A sum of squares for a Heisenberg magnet on a graph of nine sites and nine bonds

Site i has spin sᵢ and spin vector Sᵢ (ħ = 1). Enclose the lowest eigenvalue E₀ of
  (a) H = 2S₁·S₂ + 2S₂·S₃ + S₂·S₄ + S₃·S₅ + S₄·S₆ + S₄·S₇ + S₅·S₈ + 2S₇·S₈ + 2S₇·S₉, with all spins 1/2
  (b) H = S₁·S₂ + S₂·S₃ + S₂·S₄ + S₃·S₅ + S₄·S₆ + S₄·S₇ + S₅·S₈ + S₇·S₈ + S₇·S₉, with all spins 1/2

Bounds are rounded outwards (lower ones down, upper ones up). Percentages come from the rounded numbers as printed.

(a) The aim is to write the energy as a constant plus squares A†A, whose means cannot be negative. Write [i j] for 4Sᵢ·Sⱼ. For spins ½, [i j]² = 3 − 2[i j] and [i j][j k] + [j k][i j] = 2[i k]. H is unchanged by the site permutation (1 9)(2 7)(3 8). Average the ground state over the group that this generates, and write ≃ between operators that then have equal means. Let K = 4H ≃ 4[1 2] + 4[2 3] + 2[2 4] + 2[3 5] + [4 6], and take
  A₁ = 11 + 3[1 2] + 3[2 3] + [2 4]
    A₁² = 178 + 48[1 2] + 48[2 3] + 20[2 4] + 18[1 3] + 6[1 4] + 6[3 4]
  A₂ = 4 + [3 5] + [5 8]
    A₂² = 22 + 6[3 5] + 6[5 8] + 2[3 8] ≃ 22 + 12[3 5] + 2[3 8]
  A₃ = 3 + [4 6] + [4 7]
    A₃² = 15 + 4[4 6] + 4[4 7] + 2[6 7] ≃ 15 + 4[4 6] + 4[2 4] + 2[2 6]
Let W = A₁² + 2A₂² + A₃², and compare it with the energy term by term:
operator | coefficient in W | in 12K
[1 2] | 48 | 48
[2 3] | 48 | 48
[2 4] | 20 + 4 = 24 | 24
[3 5] | 2·12 = 24 | 24
[4 6] | 4 | 12
[1 3] | 18 | 0
[1 4] | 6 | 0
[3 4] | 6 | 0
[3 8] | 2·2 = 4 | 0
[2 6] | 2 | 0
1 | 178 + 2·22 + 15 = 237 | 0
So 12K ≃ W − 237 + 8[4 6] − 18[1 3] − 6[1 4] − 6[3 4] − 4[3 8] − 2[2 6]. As ⟨W⟩ ≥ 0 and each bracket is −3 or 1, 4E₀ ≥ (−237 − 24 − 18 − 6 − 6 − 4 − 2)/12 = −99/4 = −24.75.

For an upper bound, take 2a + 2b + 2c − d, where a = (1,2)(3,5)(4,6)(7,8), b = (1,2)(3,5)(4,6)(7,9), c = (2,3)(4,6)(5,8)(7,9), d = (1,5)(2,3)(4,6)(7,8) are products of singlets (↑↓ − ↓↑)/√2, with the free spin up. Between two of them, Sᵢ·Sⱼ is −3/4 or 3/4 times the overlap if their bonds link i to j in an odd or even number of steps, and otherwise 0. So
  ⟨a|H|a⟩ = (3/4)(−2 − 1 − 1 − 2) = −9/2
  ⟨a|b⟩ = 1/2, ⟨a|H|b⟩ = (3/8)(−2 − 1 − 1 − 2 − 2) = −3
  ⟨a|c⟩ = 1/8, ⟨a|H|c⟩ = (3/32)(−2 − 2 − 1 − 1 − 1 − 2 − 2) = −33/32
  ⟨a|d⟩ = −1/2, ⟨a|H|d⟩ = (−3/8)(−2 − 2 − 1 − 1 − 2) = 3
  ⟨b|H|b⟩ = (3/4)(−2 − 1 − 1 − 2) = −9/2
  ⟨b|c⟩ = 1/4, ⟨b|H|c⟩ = (3/16)(−2 − 2 − 1 − 1 − 1 − 2) = −27/16
  ⟨b|d⟩ = −1/4, ⟨b|H|d⟩ = (−3/16)(−2 − 2 − 1 − 1 − 2 − 2) = 15/8
  ⟨c|H|c⟩ = (3/4)(−2 − 1 − 1 − 2) = −9/2
  ⟨c|d⟩ = −1/4, ⟨c|H|d⟩ = (−3/16)(−2 − 1 − 1 − 2 − 2) = 3/2
  ⟨d|H|d⟩ = (3/4)(−2 − 1 − 2) = −15/4
and ⟨H⟩ = [4·(−9/2) + 8·(−3) + 8·(−33/32) − 4·3 + 4·(−9/2) + 8·(−27/16) − 4·(15/8) + 4·(−9/2) − 4·(3/2) − 15/4]/[4 + 8·(1/2) + 8·(1/8) − 4·(−1/2) + 4 + 8·(1/4) − 4·(−1/4) + 4 − 4·(−1/4) + 1] = −43/8 = −5.375.

Hence −6.1875 ≤ E₀ ≤ −5.375, a gap of 15% of the trial energy's depth below the spectrum's mean (at 0). Numerically (uncertified) E₀ ≈ −5.6875, so the lower bound has 62% of the slack.

(b) Average as before. Let K = 4H ≃ 2[1 2] + 2[2 3] + 2[2 4] + 2[3 5] + [4 6], and take
  A₁ = 7 + [2 4] + 2[4 6] + [4 7]
    A₁² = 67 + 12[2 4] + 20[4 6] + 12[4 7] + 4[2 6] + 2[2 7] + 4[6 7] ≃ 67 + 24[2 4] + 20[4 6] + 8[2 6] + 2[2 7]
  A₂ = 1 − 2[2 4] − 3[2 6]
    A₂² = 40 − 12[2 4] − 24[2 6] + 12[4 6]
  A₃ = 4 + [3 5] + [5 8]
    A₃² = 22 + 6[3 5] + 6[5 8] + 2[3 8] ≃ 22 + 12[3 5] + 2[3 8]
  A₄ = 8 + [4 7] + 2[7 8] + 2[7 9]
    A₄² = 91 + 14[4 7] + 24[7 8] + 24[7 9] + 4[4 8] + 4[4 9] + 8[8 9] ≃ 91 + 14[2 4] + 24[2 3] + 24[1 2] + 4[3 4] + 4[1 4] + 8[1 3]
Let W = 3A₁² + A₂² + 12A₃² + 6A₄²:
operator | in W | in 72K
[1 2] | 6·24 = 144 | 144
[2 3] | 6·24 = 144 | 144
[2 4] | 3·24 − 12 + 6·14 = 144 | 144
[3 5] | 12·12 = 144 | 144
[4 6] | 3·20 + 12 = 72 | 72
[2 6] | 3·8 − 24 = 0 | 0
[2 7] | 3·2 = 6 | 0
[3 8] | 12·2 = 24 | 0
[3 4] | 6·4 = 24 | 0
[1 4] | 6·4 = 24 | 0
[1 3] | 6·8 = 48 | 0
1 | 3·67 + 40 + 12·22 + 6·91 = 1051 | 0
So 72K ≃ W − 1051 − 6[2 7] − 24[3 8] − 24[3 4] − 24[1 4] − 48[1 3]. Thus 4E₀ ≥ (−1051 − 6 − 24 − 24 − 24 − 48)/72 = −1177/72 ≥ −16.3473.

For an upper bound, take a − b + c + d, where a = (1,2)(3,5)(4,6)(7,8), b = (1,2)(4,6)(5,8)(7,9), c = (2,3)(4,6)(5,8)(7,9), d = (1,2)(3,5)(4,6)(7,9). So
  ⟨a|H|a⟩ = (3/4)(−1 − 1 − 1 − 1) = −3
  ⟨a|b⟩ = −1/4, ⟨a|H|b⟩ = (−3/16)(−1 − 1 − 1 − 1 − 1 − 1) = 9/8
  ⟨a|c⟩ = 1/8, ⟨a|H|c⟩ = (3/32)(−1 − 1 − 1 − 1 − 1 − 1 − 1) = −21/32
  ⟨a|d⟩ = 1/2, ⟨a|H|d⟩ = (3/8)(−1 − 1 − 1 − 1 − 1) = −15/8
  ⟨b|H|b⟩ = (3/4)(−1 − 1 − 1 − 1) = −3
  ⟨b|c⟩ = −1/2, ⟨b|H|c⟩ = (−3/8)(−1 − 1 − 1 − 1 − 1) = 15/8
  ⟨b|d⟩ = −1/2, ⟨b|H|d⟩ = (−3/8)(−1 − 1 − 1 − 1 − 1) = 15/8
  ⟨c|H|c⟩ = (3/4)(−1 − 1 − 1 − 1) = −3
  ⟨c|d⟩ = 1/4, ⟨c|H|d⟩ = (3/16)(−1 − 1 − 1 − 1 − 1 − 1) = −9/8
  ⟨d|H|d⟩ = (3/4)(−1 − 1 − 1 − 1) = −3
and ⟨H⟩ = [−3 − 2·(9/8) + 2·(−21/32) + 2·(−15/8) − 3 − 2·(15/8) − 2·(15/8) − 3 + 2·(−9/8) − 3]/[1 − 2·(−1/4) + 2·(1/8) + 2·(1/2) + 1 − 2·(−1/2) − 2·(−1/2) + 1 + 2·(1/4) + 1] = −155/44 ≤ −3.5227.

Hence −4.0869 ≤ E₀ ≤ −3.5227, a gap of 16% of the trial energy's depth below the spectrum's mean (at 0). Numerically E₀ ≈ −3.8257, so the upper bound has 54% of the slack.